Kambe's coupling scheme for a Heisenberg magnet on a graph of six sites and nine bonds

Site i has spin sᵢ and spin vector Sᵢ (ħ = 1). Find the lowest eigenvalue E₀, and the fields h at which the magnetization jumps when −hΣᵢ Sᵢᶻ is added, for
  (a) H = −S₁·S₂ + S₁·S₅ + S₁·S₆ + S₂·S₅ + S₂·S₆ + S₃·S₅ + S₃·S₆ + S₄·S₅ + S₄·S₆, with all spins 1/2
  (b) H = 2S₁·S₂ + S₁·S₅ + S₁·S₆ + S₂·S₅ + S₂·S₆ + S₃·S₅ + S₃·S₆ + S₄·S₅ + S₄·S₆, with all spins 1/2
  (c) H = −S₁·S₂ + 3S₁·S₅ + 3S₁·S₆ + 3S₂·S₅ + 3S₂·S₆ + 3S₃·S₅ + 3S₃·S₆ + 3S₄·S₅ + 3S₄·S₆, with all spins 1/2
  (d) H = −2S₁·S₂ + S₁·S₅ + S₁·S₆ + S₂·S₅ + S₂·S₆ + S₃·S₅ + S₃·S₆ + S₄·S₅ + S₄·S₆, with spin 1 on sites 1, 2, 3 and 4; 2 on sites 5 and 6

(a) Let A = S₁ + S₂, B = S₃ + S₄, C = A + B, D = S₅ + S₆, S = C + D. Then
  H = −S₁·S₂ + C·D = −(1/2)A² − (1/2)C² − (1/2)D² + (1/2)S² + 3/4.
These squares commute, a group of spin p has the square p(p + 1), and only the triangle rule ties their spins. For each spin of each group, keep the least sum of the terms within it, with the spins of its two parts that reach it:
  For A, spin 0 gives 0; 1 gives −1
  For B, spin 0 gives 0; 1 gives 0
  For C, spin 0 from (1, 1) gives −1; 1 from (1, 0) gives −1 − 1 = −2; 2 from (1, 1) gives −1 − 3 = −4
  For D, spin 0 gives 0; 1 gives −1
  For S, spin 0 from (1, 1) gives −2 − 1 = −3; 1 from (2, 1) gives −4 − 1 + 1 = −4; 2 from (2, 1) gives −4 − 1 + 3 = −2; 3 from (2, 1) gives −4 − 1 + 6 = 1

So E₀ = −4 + 3/4 = −13/4, at total spin 1. Minimizing each square separately would give −17/4, 31% too low. The slopes of the lower convex hull of the last line are the fields: the magnetization jumps to 2 at h = 2 and to 3 at h = 3.

(b) With the same groups,
  H = 2S₁·S₂ + C·D = A² − (1/2)C² − (1/2)D² + (1/2)S² − 3/2.
The least partial sums are
  For A, spin 0 gives 0; 1 gives 2
  For B, spin 0 gives 0; 1 gives 0
  For C, spin 0 from (0, 0) gives 0; 1 from (0, 1) gives −1; 2 from (1, 1) gives 2 − 3 = −1
  For D, spin 0 gives 0; 1 gives −1
  For S, spin 0 from (1, 1) gives −1 − 1 = −2; 1 from (1, 1) gives −1 − 1 + 1 = −1; 2 from (1, 1) gives −1 − 1 + 3 = 1; 3 from (2, 1) gives −1 − 1 + 6 = 4

So E₀ = −2 − 3/2 = −7/2, at total spin 0. Minimizing each square separately would give −11/2, 57% too low. The magnetization jumps to 1 at h = 1, to 2 at h = 2 and to 3 at h = 3.

(c) With the same groups,
  H = −S₁·S₂ + 3C·D = −(1/2)A² − (3/2)C² − (3/2)D² + (3/2)S² + 3/4.
The least partial sums are
  For A, spin 0 gives 0; 1 gives −1
  For B, spin 0 gives 0; 1 gives 0
  For C, spin 0 from (1, 1) gives −1; 1 from (1, 0) gives −1 − 3 = −4; 2 from (1, 1) gives −1 − 9 = −10
  For D, spin 0 gives 0; 1 gives −3
  For S, spin 0 from (1, 1) gives −4 − 3 = −7; 1 from (2, 1) gives −10 − 3 + 3 = −10; 2 from (2, 1) gives −10 − 3 + 9 = −4; 3 from (2, 1) gives −10 − 3 + 18 = 5

So E₀ = −10 + 3/4 = −37/4, at total spin 1. Minimizing each square separately would give −49/4, 32% too low. The magnetization jumps to 2 at h = 6 and to 3 at h = 9.

(d) With the same groups,
  H = −2S₁·S₂ + C·D = −A² − (1/2)C² − (1/2)D² + (1/2)S² + 4.
The least partial sums are
  For A, spin 0 gives 0; 1 gives −2; 2 gives −6
  For B, spin 0 gives 0; 1 gives 0; 2 gives 0
  For C, spin 0 from (2, 2) gives −6; 1 from (2, 1) gives −6 − 1 = −7; 2 from (2, 0) gives −6 − 3 = −9; 3 from (2, 1) gives −6 − 6 = −12; 4 from (2, 2) gives −6 − 10 = −16
  For D, spin 0 gives 0; 1 gives −1; 2 gives −3; 3 gives −6; 4 gives −10
  For S, spin 0 from (4, 4) gives −16 − 10 = −26; 1 from (4, 4) gives −16 − 10 + 1 = −25; 2 from (4, 4) gives −16 − 10 + 3 = −23; 3 from (4, 4) gives −16 − 10 + 6 = −20; 4 from (4, 4) gives −16 − 10 + 10 = −16; 5 from (4, 4) gives −16 − 10 + 15 = −11; 6 from (4, 4) gives −16 − 10 + 21 = −5; 7 from (4, 4) gives −16 − 10 + 28 = 2; 8 from (4, 4) gives −16 − 10 + 36 = 10

So E₀ = −26 + 4 = −22, at total spin 0. Every square is at its own optimum. The magnetization jumps to 1 at h = 1, to 2 at h = 2, to 3 at h = 3, to 4 at h = 4, to 5 at h = 5, to 6 at h = 6, to 7 at h = 7 and to 8 at h = 8.